Two qubits with ZZ coupling, and one mode with rotating-wave coupling

With Pauli matrices X, Y, Z and an untruncated oscillator a, in units of a's quantum,
H = Z₁ + Z₂ + 0.5Z₁Z₂ + a†a + [(0.6X₁ − 0.6iY₁ + 0.3X₂ − 0.3iY₂)a† + h.c.].
Bound the ground energy E from below, by sums of squares and by constraints on the ground state's moments.

Bounds are rounded outwards (lower ones down, upper ones up). Gaps and percentages come from the printed numbers.

H is real and commutes with Z₁Z₂(−1)^(a†a). A Ritz state with up to 2 quanta gives E ≤ −1.84164078, which is S ≈ 0.342 below the uncoupled level at −1.500. Dropping the square A†A with A = 0.6X₁ − 0.6iY₁ + 0.3X₂ − 0.3iY₂ + a leaves −0.9 + 0.28Z₁ + 0.82Z₂ − 0.36(X₁X₂ + Y₁Y₂) + 0.5Z₁Z₂, so E ≥ −2.3000, a gap of 1.3 S.

Any other squares A†A may be dropped too, if what remains acts on the qubits alone. Letting A combine a, a† and qubit operators of the same symmetry gives −2.0247, closing 60% of that gap. Further terms in A, the best pair first, with the runners-up in brackets:
Z₁Z₂a and Z₁Z₂a†: −1.84164079, 99.999998% closed (in their place, the pair with Z₁a would reach about −1.84164079 and that with Z₂a −1.90542627).

Pruned and rounded, such a certificate is H = R + Σ Qᵢⱼvᵢ†vⱼ, with Q positive semidefinite and given by its lower triangle:
v = (X₁, iY₁, X₂, iY₂, X₁Z₂, iY₁Z₂, a, a†, Z₁Z₂a, Z₁Z₂a†),
Q = [0.283; −0.281, 0.283; 0.16, −0.16, 0.178; −0.16, 0.16, −0.141, 0.178; 0.127, −0.127, 0.08, −0.149, 0.271; −0.127, 0.127, −0.149, 0.08, −0.13, 0.271; 0.384, −0.384, 0.261, −0.261, 0.111, −0.111, 0.636; 0, 0, 0.039, 0.039, −0.078, −0.078, 0, 0.089; 0.033, −0.033, −0.039, 0.039, −0.138, 0.138, 0.087, 0, 0.186; 0, 0, −0.039, −0.039, 0.078, 0.078, 0, −0.087, 0, 0.089].
Expanding reproduces H's terms with oscillators, here up to adjoints:
X₁a: 0.384 + 0.138 + 0.078 = 0.6
iY₁a: 0.384 + 0.138 + 0.078 = 0.6
X₂a: 0.261 + 0.039 = 0.3
iY₂a: 0.261 + 0.039 = 0.3
a†a: 0.636 + 0.089 + 0.186 + 0.089 = 1
X₁Z₂a: −0.033 + 0.111 − 0.078 = 0
iY₁Z₂a: −0.033 + 0.111 − 0.078 = 0
Z₁X₂a: 0.039 − 0.039 = 0
iZ₁Y₂a: 0.039 − 0.039 = 0
Z₁Z₂a†a: 2·0.087 − 2·0.087 = 0
What remains is R = −1.642 + 0.178Z₁ + 0.21Z₂ − 0.022(X₁X₂ + Y₁Y₂) + 0.166Z₁Z₂, whose lowest eigenvalue gives E ≥ −1.864. This short version closes 95% of the first gap.

Allowing every A that is linear in the oscillator is the same as minimizing ⟨H⟩ over moments of degree 2 with all ⟨A†A⟩ ≥ 0, and gives −1.84164079. An eigenstate also has ⟨[H, O]⟩ = 0.
A ground state has ⟨O†[H, O]⟩ ≥ 0 as well, since O cannot lower its energy. One case limits the fourth moment:
O = a²: ⟨1.2X₁a†²a − 1.2iY₁a†²a + 0.6X₂a†²a − 0.6iY₂a†²a + 2a†²a²⟩ ≤ 0.

With O running over the products whose commutator fits the degree, and ⟨Oᵢ†[H, Oⱼ]⟩ a positive matrix, these constraints leave the bound at −1.84164079, a gap of 2.9e-8 S, both at degree 2 (27 moments, 50 ms) and at degree 4 (65 moments, 80 ms). The solver's residuals are bounded with the ground state's ‖aᵏψ‖ ≤ 1.8ᵏ, which follows from taking those powers for O. Maximizing ⟨H⟩ under all the constraints gives E ≤ −1.69 with no trial state.

With ⟨H⟩ held below the Ritz bound, the squares and commutators of degree 4, with the limits on fourth moments, enclose these moments of the equal mixture of ground states:
moment | optimum with squares of degree 2 (uncertified) | proved
⟨Z₁⟩ | −0.200 | [−0.2001, −0.1999]
⟨Z₂⟩ | −0.800 | [−0.8001, −0.7999]
⟨Z₁Z₂⟩ | within 1e-4 of 0 | [−0.0001, 0.0001]
⟨X₁a⟩ | −0.447 | [−0.4473, −0.4472]
⟨iY₁a⟩ | −0.447 | [−0.4473, −0.4472]
⟨X₂a⟩ | −0.224 | [−0.2237, −0.2236]
⟨iY₂a⟩ | −0.224 | [−0.2237, −0.2236]
⟨a²⟩ | within 1e-4 of 0 | [−0.0001, 0.0001]
⟨a†a⟩ | 0.500 | [0.4999, 0.5001]